Three Coulomb attractions of strengths 2, 3 and 2 between masses 2, 3 and 4

In the 3D continuum (ħ = 1), three particles with masses 2, 3 and 4 have
H = p₁²/4 + p₂²/6 + p₃²/8 − 2/r₁₂ − 3/r₁₃ − 2/r₂₃.
E is the bottom of the spectrum at zero total momentum.

Final and intermediate bounds are rounded outwards (lower ones down, upper ones up), with their coefficients rounded in the safe direction and the minima after the result to the nearest. Gaps come from the printed bounds.

1. Pairs. If the momentum k is conjugate to a separation r, then ak² − g/r is a hydrogen atom, so at least −g²/(4a). A sum of such terms is at least the sum of their minima. If each particle splits its kinetic energy equally among its pairs, they get a = 5/24, 3/16, 7/48, and E ≥ −(4/(5/24) + 9/(3/16) + 4/(7/48))/4 = −828/35 ≥ −23.66.

2. Pairs at zero total momentum. Each of these momenta is conjugate to its pair's separation, and is squared using p₁ + p₂ + p₃ = 0:
k₁₂ = p₁/2 − p₂/2, k₁₂² = p₁²/2 + p₂²/2 − p₃²/4
k₁₃ = 5p₁/8 − 3p₃/8, k₁₃² = 5p₁²/8 − 15p₂²/64 + 3p₃²/8
k₂₃ = 2p₂/3 − p₃/3, k₂₃² = −2p₁²/9 + 2p₂²/3 + p₃²/3
The kinetic energy is at least 0.212k₁₂² + 0.3k₁₃² + 0.196k₂₃², term by term:
p₁²: (1/2)·0.212 + (5/8)·0.3 − (2/9)·0.196 ≤ 1/4
p₂²: (1/2)·0.212 − (15/64)·0.3 + (2/3)·0.196 ≤ 1/6
p₃²: −(1/4)·0.212 + (3/8)·0.3 + (1/3)·0.196 ≤ 1/8
So E ≥ −(4/0.212 + 9/0.3 + 4/0.196)/4 ≥ −17.32.

3. Local energy. The positive ψ = exp(−2.4r₁₂ − 4r₁₃ − 24r₂₃/7) cancels every 1/r, and by Barta's inequality E is at least the least value of
Hψ/ψ = −2.4 − 6 − 24/7 − 4.8·cos θ₁ − (96/35)·cos θ₂ − (24/7)·cos θ₃,
where θᵢ is the triangle's angle at i. With unit vectors eᵢ along the opposite sides, taken round the triangle, Σ wᵢ cos θᵢ = w₁w₂w₃(Σ 1/wᵢ² − |Σ eᵢ/wᵢ|²)/2. Dropping the square leaves (4.8·(24/7)/(96/35) + 4.8·(96/35)/(24/7) + (24/7)·(96/35)/4.8)/2 = 7227/1225. So E ≥ −17.73.

4. A trial state. Any state's mean energy bounds E from above. Put r₁₂ = x + y, r₁₃ = x + z, r₂₃ = y + z, with volume r₁₂r₁₃r₂₃ dx dy dz. For the weight exp(−αx − βy − γz), let Π = αβγ. In units of 1/Π³, the overlap (the integral of 1) is 2(α + β + γ)(αβ + αγ + βγ) − 4Π, and the integral of 1/r₁₂ is 2α²β² + (α + β + γ)Π. By parts, ψ = e^(−F) has ⟨p²⟩ = ⟨∇²F⟩/2. Take ψ = exp(−r₁₂ − 3r₁₃/2 − 3r₂₃/2).
ψ² has (α, β, γ) = (5, 5, 6), Π = 150 and overlap 2·16·85 − 4·150 = 2120. 1/r₁₂ gives 2·25² + 2400 = 3650, 1/r₁₃ gives 2·30² + 2400 = 4200 and 1/r₂₃ gives 2·30² + 2400 = 4200.
Then p₁² gives 3650 + (3/2)·4200 = 9950, p₂² gives 3650 + (3/2)·4200 = 9950 and p₃² gives (3/2)·4200 + (3/2)·4200 = 12600. The kinetic energy is (1/4)·9950 + (1/6)·9950 + (1/8)·12600 = 34325/6 and the net attraction is 2·3650 + 3·4200 + 2·4200 = 28300.
Multiplying the exponents by λ gives ⟨H⟩ ≤ 2.6986λ² − 13.349λ. At λ ≈ 2.473, E ≤ −13.349²/(4·2.6986) ≤ −16.50.

Result: −17.32 ≤ E ≤ −16.50. Relative to the trial state's total binding, 16.50, the gaps are 43.4% (equal shares), 5.0% (tuned shares) and 7.5% (local energy). A large basis gives −16.53 (uncertified), 0.79 above the lower bound and 0.03 below the upper.

Since ⟨k²⟩ ≥ ⟨1/r⟩², step 2 also shows that the true ground state has Σ a(⟨1/r⟩ − g/(2a))² ≤ 17.32 − 16.50 = 0.82. Hence
⟨1/r₁₂⟩ lies within √(0.82/0.212) of 2/(2·0.212), so between 2.75 and 6.69; the trial state has 4.26.
⟨1/r₁₃⟩ lies within √(0.82/0.3) of 3/(2·0.3), so between 3.34 and 6.66; the trial state has 4.90.
⟨1/r₂₃⟩ lies within √(0.82/0.196) of 2/(2·0.196), so between 3.05 and 7.15; the trial state has 4.90.

Second case. Three particles with masses 2, 3 and 4 have
H = p₁²/4 + p₂²/6 + p₃²/8 − 2/r₁₂ − 6/r₁₃ − 1/r₂₃.

1. Pairs. If each particle splits its kinetic energy equally among its pairs, they get a = 5/24, 3/16, 7/48, and E ≥ −(4/(5/24) + 36/(3/16) + 1/(7/48))/4 = −1908/35 ≥ −54.52.

2. Pairs at zero total momentum.
k₁₂ = p₁/5 − 0.8p₂, k₁₂² = p₁²/5 + 0.8p₂² − 0.16p₃²
k₁₃ = 0.6p₁ − 0.4p₃, k₁₃² = 0.6p₁² − 0.24p₂² + 0.4p₃²
k₂₃ = 0.9p₂ − p₃/10, k₂₃² = −0.09p₁² + 0.9p₂² + p₃²/10
The kinetic energy is at least 0.201k₁₂² + 0.365k₁₃² + 0.103k₂₃², term by term:
p₁²: 0.2·0.201 + 0.6·0.365 − 0.09·0.103 ≤ 1/4
p₂²: 0.8·0.201 − 0.24·0.365 + 0.9·0.103 ≤ 1/6
p₃²: −0.16·0.201 + 0.4·0.365 + 0.1·0.103 ≤ 1/8
So E ≥ −(4/0.201 + 36/0.365 + 1/0.103)/4 ≥ −32.06.

3. Local energy. The positive ψ = exp(−2.4r₁₂ − 8r₁₃ − 12r₂₃/7) cancels every 1/r, and by Barta's inequality E is at least the least value of
Hψ/ψ = −2.4 − 24 − 6/7 − 9.6·cos θ₁ − (48/35)·cos θ₂ − (24/7)·cos θ₃,
where θᵢ is the triangle's angle at i. With unit vectors eᵢ along the opposite sides, taken round the triangle, Σ wᵢ cos θᵢ = w₁w₂w₃(Σ 1/wᵢ² − |Σ eᵢ/wᵢ|²)/2. Here that vector's length is at least 35/48 − 5/48 − 7/24 ≥ 0, so the cosine terms are largest on a line with particle 2 in the middle, where they give 9.6 + 24/7 − 48/35 = 408/35. So E ≥ −38.92.

4. A trial state. Take ψ = exp(−r₁₂ − 4r₁₃ − 3r₂₃/2).
ψ² has (α, β, γ) = (10, 5, 11), Π = 550 and overlap 2·26·215 − 4·550 = 8980. 1/r₁₂ gives 2·50² + 14300 = 19300, 1/r₁₃ gives 2·110² + 14300 = 38500 and 1/r₂₃ gives 2·55² + 14300 = 20350.
Then p₁² gives 19300 + 4·38500 = 173300, p₂² gives 19300 + (3/2)·20350 = 49825 and p₃² gives 4·38500 + (3/2)·20350 = 184525. The kinetic energy is (1/4)·173300 + (1/6)·49825 + (1/8)·184525 = 1792675/24 and the net attraction is 2·19300 + 6·38500 + 20350 = 289950.
Multiplying the exponents by λ gives ⟨H⟩ ≤ 8.3180λ² − 32.288λ. At λ ≈ 1.941, E ≤ −32.288²/(4·8.3180) ≤ −31.33.

Result: −32.06 ≤ E ≤ −31.33. Relative to the trial state's total binding, 31.33, the gaps are 74.0% (equal shares), 2.3% (tuned shares) and 24.2% (local energy). A large basis gives −31.42 (uncertified).

Since ⟨k²⟩ ≥ ⟨1/r⟩², step 2 also shows that the true ground state has Σ a(⟨1/r⟩ − g/(2a))² ≤ 32.06 − 31.33 = 0.73. Hence
⟨1/r₁₂⟩ lies within √(0.73/0.201) of 2/(2·0.201), so between 3.06 and 6.89; the trial state has 4.17.
⟨1/r₁₃⟩ lies within √(0.73/0.365) of 6/(2·0.365), so between 6.80 and 9.64; the trial state has 8.32.
⟨1/r₂₃⟩ lies within √(0.73/0.103) of 1/(2·0.103), so between 2.19 and 7.52; the trial state has 4.40.

Third case. Three particles with masses 2, 3 and 4 have
H = p₁²/4 + p₂²/6 + p₃²/8 − 3/r₁₂ − 1/r₁₃ − 1/r₂₃.

1. Pairs. If each particle splits its kinetic energy equally among its pairs, they get a = 5/24, 3/16, 7/48, and E ≥ −(9/(5/24) + 1/(3/16) + 1/(7/48))/4 = −1454/105 ≥ −13.848.

2. Pairs at zero total momentum.
k₁₂ = 0.58p₁ − 0.42p₂, k₁₂² = 0.58p₁² + 0.42p₂² − 0.2436p₃²
k₁₃ = p₁/3 − 2p₃/3, k₁₃² = p₁²/3 − 2p₂²/9 + 2p₃²/3
k₂₃ = p₂/4 − 3p₃/4, k₂₃² = −3p₁²/16 + p₂²/4 + 3p₃²/4
The kinetic energy is at least 0.389k₁₂² + 0.158k₁₃² + 0.152k₂₃², term by term:
p₁²: 0.58·0.389 + (1/3)·0.158 − (3/16)·0.152 ≤ 1/4
p₂²: 0.42·0.389 − (2/9)·0.158 + (1/4)·0.152 ≤ 1/6
p₃²: −0.2436·0.389 + (2/3)·0.158 + (3/4)·0.152 ≤ 1/8
So E ≥ −(9/0.389 + 1/0.158 + 1/0.152)/4 ≥ −9.012.

3. Local energy. The positive ψ = exp(−3.6r₁₂ − 4r₁₃/3 − 12r₂₃/7) cancels every 1/r, and by Barta's inequality E is at least the least value of
Hψ/ψ = −5.4 − 2/3 − 6/7 − 2.4·cos θ₁ − (72/35)·cos θ₂ − (4/7)·cos θ₃,
where θᵢ is the triangle's angle at i. With unit vectors eᵢ along the opposite sides, taken round the triangle, Σ wᵢ cos θᵢ = w₁w₂w₃(Σ 1/wᵢ² − |Σ eᵢ/wᵢ|²)/2. Here that vector's length is at least 7/4 − 5/12 − 35/72 ≥ 0, so the cosine terms are largest on a line with particle 3 in the middle, where they give 2.4 + 72/35 − 4/7 = 136/35. So E ≥ −10.810.

4. A trial state. Take ψ = exp(−3r₁₂ − 3r₁₃/2 − 2r₂₃).
ψ² has (α, β, γ) = (9, 10, 7), Π = 630 and overlap 2·26·223 − 4·630 = 9076. 1/r₁₂ gives 2·90² + 16380 = 32580, 1/r₁₃ gives 2·63² + 16380 = 24318 and 1/r₂₃ gives 2·70² + 16380 = 26180.
Then p₁² gives 3·32580 + (3/2)·24318 = 134217, p₂² gives 3·32580 + 2·26180 = 150100 and p₃² gives (3/2)·24318 + 2·26180 = 88837. The kinetic energy is (1/4)·134217 + (1/6)·150100 + (1/8)·88837 = 1672213/24 and the net attraction is 3·32580 + 24318 + 26180 = 148238.
Multiplying the exponents by λ gives ⟨H⟩ ≤ 7.6769λ² − 16.332λ. At λ ≈ 1.064, E ≤ −16.332²/(4·7.6769) ≤ −8.686.

Result: −9.012 ≤ E ≤ −8.686. Relative to the trial state's total binding, 8.686, the gaps are 59.4% (equal shares), 3.8% (tuned shares) and 24.5% (local energy). A large basis gives −8.714 (uncertified).

In the trial state at λ = 1.064, ⟨p₁²⟩ ≈ 16.742, ⟨p₂²⟩ ≈ 18.723 and ⟨p₃²⟩ ≈ 11.081. The pair terms of step 2 then average:
12: 0.389·14.875 − 3·3.8194 ≈ −5.672, against the minimum −5.784
13: 0.158·8.8073 − 2.8509 ≈ −1.459, against the minimum −1.582
23: 0.152·9.8524 − 3.0691 ≈ −1.572, against the minimum −1.645